Testing eight moments of two qubits

X, Y, Z are Pauli matrices. Does any state have these means?
  (a) ⟨X₂⟩ = 0.1, ⟨Z₁⟩ = 0, ⟨Z₂⟩ = 0, ⟨X₁X₂⟩ = 0.6, ⟨X₁Z₂⟩ = −0.8, ⟨Y₁Y₂⟩ = −1, ⟨Z₁X₂⟩ = 0.8, ⟨Z₁Z₂⟩ = 0.7
  (b) ⟨X₂⟩ = −0.8, ⟨Z₁⟩ = −0.1, ⟨Z₂⟩ = −0.6, ⟨X₁X₂⟩ = 0.8, ⟨X₁Z₂⟩ = 0.6, ⟨Y₁Y₂⟩ = 0.2, ⟨Z₁X₂⟩ = 0, ⟨Z₁Z₂⟩ = 0
  (c) ⟨X₂⟩ = 1, ⟨Z₁⟩ = −0.8, ⟨Z₂⟩ = 0, ⟨X₁X₂⟩ = 0.6, ⟨X₁Z₂⟩ = −0.2, ⟨Y₁Y₂⟩ = 0, ⟨Z₁X₂⟩ = −0.8, ⟨Z₁Z₂⟩ = 0.1
  (d) ⟨X₂⟩ = 0, ⟨Z₁⟩ = 0, ⟨Z₂⟩ = −0.5, ⟨X₁X₂⟩ = 0.2, ⟨X₁Z₂⟩ = 1, ⟨Y₁Y₂⟩ = −0.8, ⟨Z₁X₂⟩ = −0.8, ⟨Z₁Z₂⟩ = 0.1

(a) For A = x₁·X₁ + x₂·X₁X₂ + x₃·iY₁X₂ + x₄·Z₂ + x₅·iX₁Y₂ with real x, every state has ⟨A†A⟩ = xᵀMx ≥ 0. Here Mᵢⱼ is the real part of ⟨Oᵢ†Oⱼ⟩, for the operators O in A:
  M₁₁ = 1; M₁₂ = ⟨X₂⟩; M₁₃ = −⟨Z₁X₂⟩; M₁₄ = ⟨X₁Z₂⟩; M₁₅ = 0
  M₂₂ = 1; M₂₃ = −⟨Z₁⟩; M₂₄ = 0; M₂₅ = −⟨Z₂⟩
  M₃₃ = 1; M₃₄ = −⟨Y₁Y₂⟩; M₃₅ = ⟨Z₁Z₂⟩
  M₄₄ = 1; M₄₅ = ⟨X₁X₂⟩
  M₅₅ = 1
With the given numbers, M = [[1, 0.1, −0.8, −0.8, 0], [0.1, 1, 0, 0, 0], [−0.8, 0, 1, 1, 0.7], [−0.8, 0, 1, 1, 0.6], [0, 0, 0.7, 0.6, 1]]. No principal 2 × 2 minor is negative. Completing squares,
  10xᵀMx = (1/10)(x₁ + 10x₂)² + (1/10)(7x₃ + 6x₄ + 10x₅)² + (1/160)(−40x₁ + 29x₃ + 32x₄)² − (1/40)(2x₁ + 15x₃)² + (175/32)x₃².

The squared forms are independent, so a negative coefficient makes xᵀMx negative for some x, and no state has these means. For example, A = 2X₁ + 2iY₁X₂ − iX₁Y₂ demands 9 − 8⟨Z₁X₂⟩ − 4⟨Z₁Z₂⟩ ≥ 0, but 9 − 8·0.8 − 4·0.7 = −0.2.

(b) With the given numbers, M = [[1, −0.8, 0, 0.6, 0], [−0.8, 1, 0.1, 0, 0.6], [0, 0.1, 1, −0.2, 0], [0.6, 0, −0.2, 1, 0.8], [0, 0.6, 0, 0.8, 1]]. Completing squares,
  10xᵀMx = (2/5)(5x₁ − 4x₂ + 3x₄)² + (2/5)(3x₂ + 4x₄ + 5x₅)² + (1/10)(x₂ + 10x₃ − 2x₄)² − (1/10)(x₂ − 2x₄)².

No state has these means: A = 3X₁ + 2X₁X₂ − iY₁X₂ − 3Z₂ + iX₁Y₂ demands 24 + 12⟨X₂⟩ + 6⟨Z₁X₂⟩ − 18⟨X₁Z₂⟩ + 4⟨Z₁⟩ − 4⟨Z₂⟩ − 6⟨Y₁Y₂⟩ − 2⟨Z₁Z₂⟩ − 6⟨X₁X₂⟩ ≥ 0, but 24 + 12·(−0.8) − 18·0.6 + 4·(−0.1) − 4·(−0.6) − 6·0.2 − 6·0.8 = −0.4.

(c) With the given numbers, M = [[1, 1, 0.8, −0.2, 0], [1, 1, 0.8, 0, 0], [0.8, 0.8, 1, 0, 0.1], [−0.2, 0, 0, 1, 0.6], [0, 0, 0.1, 0.6, 1]]. Completing squares,
  10xᵀMx = (2/5)(5x₁ + 5x₂ + 4x₃)² + (1/90)(18x₃ + 5x₅)² + (1/3150)(108x₄ + 175x₅)² + (2/96425)(−175x₁ + 551x₄)² − (350/551)x₁².

No state has these means: A = 3X₁ − 3X₁X₂ + Z₂ − iX₁Y₂ demands 20 − 18⟨X₂⟩ + 6⟨X₁Z₂⟩ − 6⟨Z₂⟩ − 2⟨X₁X₂⟩ ≥ 0, but 20 − 18 + 6·(−0.2) − 2·0.6 = −0.4.

(d) With the given numbers, M = [[1, 0, 0.8, 1, 0], [0, 1, 0, 0, 0.5], [0.8, 0, 1, 0.8, 0.1], [1, 0, 0.8, 1, 0.2], [0, 0.5, 0.1, 0.2, 1]]. Completing squares,
  10xᵀMx = (5/2)(2x₂ + x₅)² + (2/5)(5x₁ + 4x₃ + 5x₄)² + (1/90)(18x₃ + 5x₅)² + (1/585)(18x₄ + 65x₅)² − (36/65)x₄².

No state has these means: A = 3X₁ − 3Z₂ + iX₁Y₂ demands 19 − 18⟨X₁Z₂⟩ − 6⟨X₁X₂⟩ ≥ 0, but 19 − 18 − 6·0.2 = −0.2.